Masses 1 and 10 with charges 2 and 1 in a 3D trap, at coupling 0.2

In the 3D continuum (ħ = 1), with no exchange symmetry imposed,
H = p₁²/2 + p₂²/20 + r₁² + r₂²/2 + 0.4/r₁₂.
Bound the lowest energy E.

Final and intermediate bounds are rounded outwards (lower ones down, upper ones up), with their coefficients rounded in the safe direction. Gaps come from the printed bounds.

1. No repulsion. Dropping the positive repulsion leaves independent oscillators, so E ≥ (3/2)(√2 + √10/10) ≥ 2.5956.

2. Tangents. By convexity in r², g/r ≥ 3g/(2d) − gr²/(2d³):
d = 1.3: 0.4/r₁₂ ≥ 0.46153 − 0.183r₁₂²/2
The potential is then at least 0.46153 + Σ Kᵢⱼrᵢ·rⱼ/2, with K = [1.817, 0.183; 0.183, 0.817].

3. A sum of squares. For symmetric B and the mass matrix M, Σ ‖(∇ⱼ + (Br)ⱼ)ψ‖²/(2mⱼ) ≥ 0 says that the kinetic energy plus r·BM⁻¹Br/2 is at least (3/2)Σ Bᵢᵢ/mᵢ. B = [1.34, 0.11; 0.11, 2.82] leaves
K − BM⁻¹B = [0.02019, 0.00458; 0.00458, 0.00966],
which is diagonally dominant, hence nonnegative. Dropping it, E ≥ 0.46153 + (3/2)(1.34 + 2.82/10) ≥ 2.8945.

4. A Gaussian trial state. In exp(−r·Cr/20), ⟨pᵢ²⟩ = 0.15Cᵢᵢ, and each Cartesian component has the covariance 5C⁻¹. A component of rᵢⱼ has the variance σ² = 5(C⁻¹ᵢᵢ + C⁻¹ⱼⱼ − 2C⁻¹ᵢⱼ), and ⟨1/rᵢⱼ⟩ = √(2/π)/σ. Take C = [13, 1; 1, 27], whose leading minors are 13, 350, with C⁻¹ = [27, −1; −1, 13]/350.
Kinetic energy: 0.075(13 + 27/10) = 1.1775
Trap: (15/2)(2·27 + 13)/350 ≤ 1.43572
Repulsion: √(140/π)·(0.4/√42) ≤ 0.41203
So E ≤ 1.1775 + 1.43572 + 0.41203 ≤ 3.0253.

Result: 2.8945 ≤ E ≤ 3.0253. The gap is 30.4% of the trial energy's rise above step 1, 0.4297.

Second case. With no exchange symmetry imposed,
H = p₁²/2 + p₂²/20 + r₁² + r₂²/2 + 1/r₁₂.

1. No repulsion. Dropping the positive repulsion leaves independent oscillators, so E ≥ (3/2)(√2 + √10/10) ≥ 2.595.

2. Tangents. By convexity in r², g/r ≥ 3g/(2d) − gr²/(2d³):
d = 1.4: 1/r₁₂ ≥ 1.0714 − 0.365r₁₂²/2
The potential is then at least 1.0714 + Σ Kᵢⱼrᵢ·rⱼ/2, with K = [1.635, 0.365; 0.365, 0.635].

3. A sum of squares. B = [1.27, 0.24; 0.24, 2.39] leaves
K − BM⁻¹B = [0.01634, 0.00284; 0.00284, 0.00619],
which is diagonally dominant, hence nonnegative. Dropping it, E ≥ 1.0714 + (3/2)(1.27 + 2.39/10) ≥ 3.334.

4. A Gaussian trial state. Take C = [13, 3; 3, 22], whose leading minors are 13, 277, with C⁻¹ = [22, −3; −3, 13]/277.
Kinetic energy: 0.075(13 + 22/10) = 1.14
Trap: (15/2)(2·22 + 13)/277 ≤ 1.5434
Repulsion: √(110.8/π)·(1/√41) ≤ 0.9275
So E ≤ 1.14 + 1.5434 + 0.9275 ≤ 3.611.

Result: 3.334 ≤ E ≤ 3.611. The gap is 27.3% of the trial energy's rise above step 1, 1.016.

Third case. With no exchange symmetry imposed,
H = p₁²/2 + p₂²/20 + r₁² + r₂²/2 + 2/r₁₂.

1. No repulsion. As in the last case.

2. Tangents. By convexity in r², g/r ≥ 3g/(2d) − gr²/(2d³):
d = 1.6: 2/r₁₂ ≥ 1.875 − 0.489r₁₂²/2
The potential is then at least 1.875 + Σ Kᵢⱼrᵢ·rⱼ/2, with K = [1.511, 0.489; 0.489, 0.511].

3. A sum of squares. B = [1.22, 0.34; 0.34, 1.97] leaves
K − BM⁻¹B = [0.01104, 0.00722; 0.00722, 0.00731],
which is diagonally dominant, hence nonnegative. Dropping it, E ≥ 1.875 + (3/2)(1.22 + 1.97/10) ≥ 4.000.

4. A Gaussian trial state. Take C = [12, 4; 4, 17], whose leading minors are 12, 188, with C⁻¹ = [17, −4; −4, 12]/188.
Kinetic energy: 0.075(12 + 17/10) = 1.0275
Trap: (15/2)(2·17 + 12)/188 ≤ 1.8352
Repulsion: √(75.2/π)·(2/√37) ≤ 1.6087
So E ≤ 1.0275 + 1.8352 + 1.6087 ≤ 4.472.

Result: 4.000 ≤ E ≤ 4.472. The gap is 25.1% of the trial energy's rise above step 1, 1.877.